Density-matrix bounds for triplet dichlorocarbene (CCl₂) as the C–Cl1 bond stretches, (6e, 6o)

The model geometry, chosen for the triplet, is C2v, with these bond lengths in Å: each C–Cl 1.68. Angle: Cl1–C–Cl2 128°. From there C–Cl1 is set to r = 1.4, 1.68, 2, 2.4, 2.9, 3.4 and 4.2 Å, the pieces moving rigidly. At each point H is the Coulomb Hamiltonian of 6 electrons in the 6 natural orbitals of a ³A″ CASSCF/cc-pVDZ solution, with 17 inner orbitals (13 a′, 4 a″) kept full. This finite model is defined by its integrals in double precision, and its lower bounds say nothing about the continuum.

Orbitals at 1.68 Å (Cs labels; main atomic weights):
1 (a′): σ(C–Cl); Cl 3p 52%, C 2s 40%
2 (a′): σ(C–Cl); Cl 3p 61%, C 2p 37%
3 (a″): C 2pπ
4 (a′): on C; C 2p 58%, C 2s 28%
5 (a′): σ*(C–Cl); Cl 3p 41%, C 2p 26%, C 2s 25%
6 (a′): σ*(C–Cl); C 2p 49%, Cl 3p 34%

E(r) is H's lowest triplet eigenvalue, in millihartree (mEh) from −956.763 hartree. The correlation energy will mean its depth below Φ, the high-spin determinant of these orbitals with most weight in that state. How do the lower bounds hold up along this path, and what do they prove about its shape?

Energy bounds are rounded outwards (lower ones down, upper ones up). The gaps and percentages that follow come from the printed numbers, and are rounded up where marked ≤.

⟨H⟩ is linear in the one- and two-electron density matrices (the moments), so its minimum under conditions that every state obeys is a lower bound, here certified in interval arithmetic. The minimizing moments are called the optimum. With annihilators a, occupations n = a†a and their total N, ⟨B†B⟩ ≥ 0 for any linear combination B of monomials aa (D), a†a† (Q) or a†a (G). For aaa (T1) or a†aa (T2), the three-electron terms cancel in ⟨B†B + BB†⟩ ≥ 0. With S_z = S = 1, the sum rules are ⟨X(N↑ − 4)⟩ = ⟨X(N↓ − 2)⟩ = ⟨XS₊⟩ = 0 for X = 1 or a†a.

Full CI gives the trial state Ψ (³A″), which is numerically exact, so the gaps below are the lower bounds' own slack.
r | natural occupations | weight of Φ | correlation energy | E ≤
1.4 Å | 1.99 1.98 1.00 1.00 0.02 0.01 | 0.98 | 29.9 | 48.965
1.68 Å | 1.98 1.98 1.00 1.00 0.03 0.02 | 0.97 | 37.8 | −37.455
2 Å | 1.98 1.94 1.00 1.00 0.06 0.02 | 0.95 | 48.9 | −20.224
2.4 Å | 1.98 1.88 1.00 1.00 0.12 0.02 | 0.90 | 66.1 | 18.973
2.9 Å | 1.98 1.94 1.00 1.00 0.06 0.02 | 0.96 | 38.1 | 30.057
3.4 Å | 1.98 1.94 1.00 1.00 0.05 0.02 | 0.96 | 37.2 | 29.280
4.2 Å | 1.98 1.94 1.00 1.00 0.05 0.02 | 0.96 | 37.3 | 29.295

Lower bounds, with each gap as a share of the correlation energy:
r | DQ | DQG | DQG+T1 | DQG+T1+T2
1.4 Å | 7.0 (140%) | 47.831 (3.8%) | 48.876 (0.30%) | 48.960 (0.017%)
1.68 Å | −91.8 (144%) | −39.448 (5.3%) | −37.637 (0.48%) | −37.467 (0.032%)
2 Å | −83.9 (130%) | −23.67 (7.0%) | −20.595 (0.76%) | −20.247 (0.047%)
2.4 Å | −46.7 (99.4%) | 14.32 (7.0%) | 18.318 (0.99%) | 18.930 (0.065%)
2.9 Å | −18.5 (127%) | 26.99 (8.0%) | 29.846 (0.55%) | 30.048 (0.024%)
3.4 Å | −16.5 (123%) | 26.78 (6.7%) | 29.151 (0.35%) | 29.278 (≤ 0.0054%)
4.2 Å | −17.9 (127%) | 26.92 (6.4%) | 29.186 (0.29%) | 29.294 (≤ 0.0027%)
mean seconds | 0.3 | 0.6 | 1.1 | 5.6

Next is the DQG optimum, uncertified. An eigenvalue is the least value of a condition's mean square over B with coefficients of norm 1 (– if above −10⁻⁵).
r | DQG gap | largest difference from Ψ's occupations | T1 eigenvalue | T2 eigenvalue | gap closed by T1
1.4 Å | 1.134 | 0.0011 | −0.0011 | −0.0021 | 92%
1.68 Å | 1.993 | 0.0024 | −0.0027 | −0.0048 | 91%
2 Å | 3.446 | 0.0056 | −0.0048 | −0.0082 | 89%
2.4 Å | 4.653 | 0.011 | −0.0070 | −0.011 | 86%
2.9 Å | 3.067 | 0.0098 | −0.0055 | −0.0090 | 93%
3.4 Å | 2.50 | 0.0088 | −0.0062 | −0.0095 | 95%
4.2 Å | 2.375 | 0.0086 | −0.0067 | −0.010 | 95%

At 1.68 Å, Ψ has the leading weights |221100⟩ 0.973, |111111⟩ 0.0077, |021120⟩ 0.0042 (digits are occupations of that point's natural orbitals, in order). The DQG optimum violates T1, for example on orbitals 1, 2 [σ(C–Cl)], 4 [on C] and 5 [σ*(C–Cl)]. Take B₁ = a₂↓a₂↑a₁↓, B₂ = a₅↑a₄↓a₁↓ and B₃ = a₅↓a₅↑a₁↓ (braces are anticommutators).
rounded mean of | Ψ | DQG
{B₁†, B₁} = n₁↓n₂↑n₂↓ + (1−n₁↓)(1−n₂↑)(1−n₂↓) = 1 − n₁↓ − n₂↑ − n₂↓ + n₁↓n₂↑ + n₁↓n₂↓ + n₂↑n₂↓ | 0.9737 | 0.9768
{B₂†, B₂} = n₁↓n₄↓n₅↑ + (1−n₁↓)(1−n₄↓)(1−n₅↑) | 0.0048 | 0.0035
{B₃†, B₃} = n₁↓n₅↑n₅↓ + (1−n₁↓)(1−n₅↑)(1−n₅↓) | 0.0032 | 0.0018
{B₁†, B₂} = [n₁↓ + (1−n₁↓)]a†₂↑a†₂↓a₅↑a₄↓ = a†₂↑a†₂↓a₅↑a₄↓ | 0.0252 | 0.0344
{B₁†, B₃} = [n₁↓ + (1−n₁↓)]a†₂↑a†₂↓a₅↓a₅↑ = a†₂↑a†₂↓a₅↓a₅↑ | −0.0430 | −0.0457
{B₂†, B₃} = −[n₁↓n₅↑ − (1−n₁↓)(1−n₅↑)]a†₄↓a₅↓ = (1 − n₁↓ − n₅↑)a†₄↓a₅↓ | 0.0004 | 0.0006
For B = B₁ − 6B₂ + 11B₃, the last column gives ⟨B†B + BB†⟩ = 0.9768 + 36×0.0035 + 121×0.0018 − 12×0.0344 − 22×0.0457 − 132×0.0006 = −0.1768, against 0.2325 in Ψ. Alone, this 3×3 block gives E ≥ −39.385, closing 3.2% of the gap.

That optimum also violates T2, for example on orbitals 1, 2 [σ(C–Cl)], 4 [on C] and 5, 6 [σ*(C–Cl)]. Take B₁ = a†₄↑a₆↓a₅↓, B₂ = a†₅↑a₅↓a₂↓ and B₃ = a†₆↑a₅↓a₁↓.
rounded mean of | Ψ | DQG
{B₁†, B₁} = (1−n₄↑)n₅↓n₆↓ + n₄↑(1−n₅↓)(1−n₆↓) = n₄↑ − n₄↑n₅↓ − n₄↑n₆↓ + n₅↓n₆↓ | 0.9791 | 0.9787
{B₂†, B₂} = n₂↓(1−n₅↑)n₅↓ + (1−n₂↓)n₅↑(1−n₅↓) | 0.0069 | 0.0068
{B₃†, B₃} = n₁↓n₅↓(1−n₆↑) + (1−n₁↓)(1−n₅↓)n₆↑ | 0.0032 | 0.0020
{B₁†, B₂} = −[n₅↓ + (1−n₅↓)]a†₅↑a†₆↓a₄↑a₂↓ = −a†₅↑a†₆↓a₄↑a₂↓ | 0.0248 | 0.0219
{B₁†, B₃} = −[n₅↓ + (1−n₅↓)]a†₆↑a†₆↓a₄↑a₁↓ = −a†₆↑a†₆↓a₄↑a₁↓ | 0.0023 | 0.0169
{B₂†, B₃} = −[n₅↓ + (1−n₅↓)]a†₂↓a†₆↑a₅↑a₁↓ = −a†₂↓a†₆↑a₅↑a₁↓ | −0.0041 | −0.0039
For B = B₁ − 12B₂ − 20B₃, the last column gives ⟨B†B + BB†⟩ = 0.9787 + 144×0.0068 + 400×0.0020 − 24×0.0219 − 40×0.0169 − 480×0.0039 = −0.3157, against 0.5975 in Ψ. Alone, this 3×3 block gives E ≥ −39.433, closing 0.8% of the gap.

At 2.4 Å, where the DQG gap is largest in mEh, Ψ has the leading weights |221100⟩ 0.895, |211110⟩ 0.053, |201120⟩ 0.019. The DQG optimum violates T1, for example on orbitals 1 [σ(C–Cl2)], 2 [σ(C–Cl1)], 5 [σ*(C–Cl1)] and 6 [σ*(C–Cl2)]. Take B₁ = a₆↑a₂↓a₁↑ and B₂ = a₆↑a₅↑a₁↓.
rounded mean of | Ψ | DQG
{B₁†, B₁} = n₁↑n₂↓n₆↑ + (1−n₁↑)(1−n₂↓)(1−n₆↑) = 1 − n₁↑ − n₂↓ − n₆↑ + n₁↑n₂↓ + n₁↑n₆↑ + n₂↓n₆↑ | 0.0034 | 0.0005
{B₂†, B₂} = n₁↓n₅↑n₆↑ + (1−n₁↓)(1−n₅↑)(1−n₆↑) | 0.0011 | −0.0004
{B₁†, B₂} = [n₆↑ + (1−n₆↑)]a†₁↑a†₂↓a₅↑a₁↓ = a†₁↑a†₂↓a₅↑a₁↓ | 0.0001 | 0.0017
The last column's −0.0004 for B₂ is already impossible, and the cross term makes it worse. For B = B₁ − B₂, ⟨B†B + BB†⟩ = 0.0005 − 0.0004 − 2×0.0017 = −0.0033, against 0.0043 in Ψ. Alone, this 2×2 block gives E ≥ 14.35, closing 0.6% of the gap.

That optimum also violates T2, for example on orbitals 1 [σ(C–Cl2)], 2 [σ(C–Cl1)], 3, 5 [σ*(C–Cl1)] and 6 [σ*(C–Cl2)]. Take B₁ = a†₆↓a₃↓a₁↑, B₂ = a†₁↓a₅↑a₂↓ and B₃ = a†₁↓a₂↓a₁↑, with {B₁†, B₂} = 0.
rounded mean of | Ψ | DQG
{B₁†, B₁} = n₁↑n₃↓(1−n₆↓) + (1−n₁↑)(1−n₃↓)n₆↓ = n₆↓ + n₁↑n₃↓ − n₁↑n₆↓ − n₃↓n₆↓ | 0.0581 | 0.0621
{B₂†, B₂} = (1−n₁↓)n₂↓n₅↑ + n₁↓(1−n₂↓)(1−n₅↑) | 0.0107 | 0.0104
{B₃†, B₃} = n₁↑(1−n₁↓)n₂↓ + (1−n₁↑)n₁↓(1−n₂↓) | 0.0058 | 0.0013
{B₁†, B₃} = [n₁↑ + (1−n₁↑)]a†₁↓a†₃↓a₆↓a₂↓ = a†₁↓a†₃↓a₆↓a₂↓ | −0.0055 | −0.0093
{B₂†, B₃} = −[(1−n₁↓)n₂↓ − n₁↓(1−n₂↓)]a†₅↑a₁↑ = (n₁↓ − n₂↓)a†₅↑a₁↑ | −0.0017 | −0.0044
For B = B₁ + 2B₂ + 5B₃, the last column gives ⟨B†B + BB†⟩ = 0.0621 + 4×0.0104 + 25×0.0013 − 10×0.0093 − 20×0.0044 = −0.0448, against 0.1569 in Ψ. Alone, this 3×3 block gives E ≥ 14.35, closing 0.6% of the gap.

At 4.2 Å, Ψ has the leading weights |221100⟩ 0.960, |201120⟩ 0.026, |021102⟩ 0.0063. The DQG optimum violates T1, for example on orbitals 1 [σ(C–Cl2)], 2 [on C], 3 [C 2pπ] and 6 [σ*(C–Cl2)]. Take B₁ = a₃↑a₂↓a₁↓ and B₂ = a₆↑a₃↓a₁↓.
rounded mean of | Ψ | DQG
{B₁†, B₁} = n₁↓n₂↓n₃↑ + (1−n₁↓)(1−n₂↓)(1−n₃↑) = 1 − n₁↓ − n₂↓ − n₃↑ + n₁↓n₂↓ + n₁↓n₃↑ + n₂↓n₃↑ | 0.9606 | 0.9650
{B₂†, B₂} = n₁↓n₃↓n₆↑ + (1−n₁↓)(1−n₃↓)(1−n₆↑) | 0.0015 | 0.0007
{B₁†, B₂} = [n₁↓ + (1−n₁↓)]a†₂↓a†₃↑a₆↑a₃↓ = a†₂↓a†₃↑a₆↑a₃↓ | −0.0266 | −0.0499
In the last column the cross term's size exceeds the Cauchy–Schwarz limit √(0.9650×0.0007) = 0.0260. For B = B₁ + 13B₂, ⟨B†B + BB†⟩ = 0.9650 + 169×0.0007 − 26×0.0499 = −0.2141, against 0.5225 in Ψ. Alone, this 2×2 block, the better of two tried, gives E ≥ 27.09, closing 7.2% of the gap.

One point's lower bound and another's upper bound enclose E(4.2 Å) − E(1.68 Å), which the trial energies put at 66.75.
conditions | at least | at most | width over that
DQG | 26.92 − (−37.455) = 64.375 | 29.295 − (−39.448) = 68.743 | 6.5%
DQG+T1 | 29.186 − (−37.455) = 66.641 | 29.295 − (−37.637) = 66.932 | 0.44%
DQG+T1+T2 | 29.294 − (−37.455) = 66.749 | 29.295 − (−37.467) = 66.762 | 0.019%
DQG proves that 1.68 Å is the lowest of these points in this orbital space, whereas DQ cannot rule out 2 Å or 2.4 Å.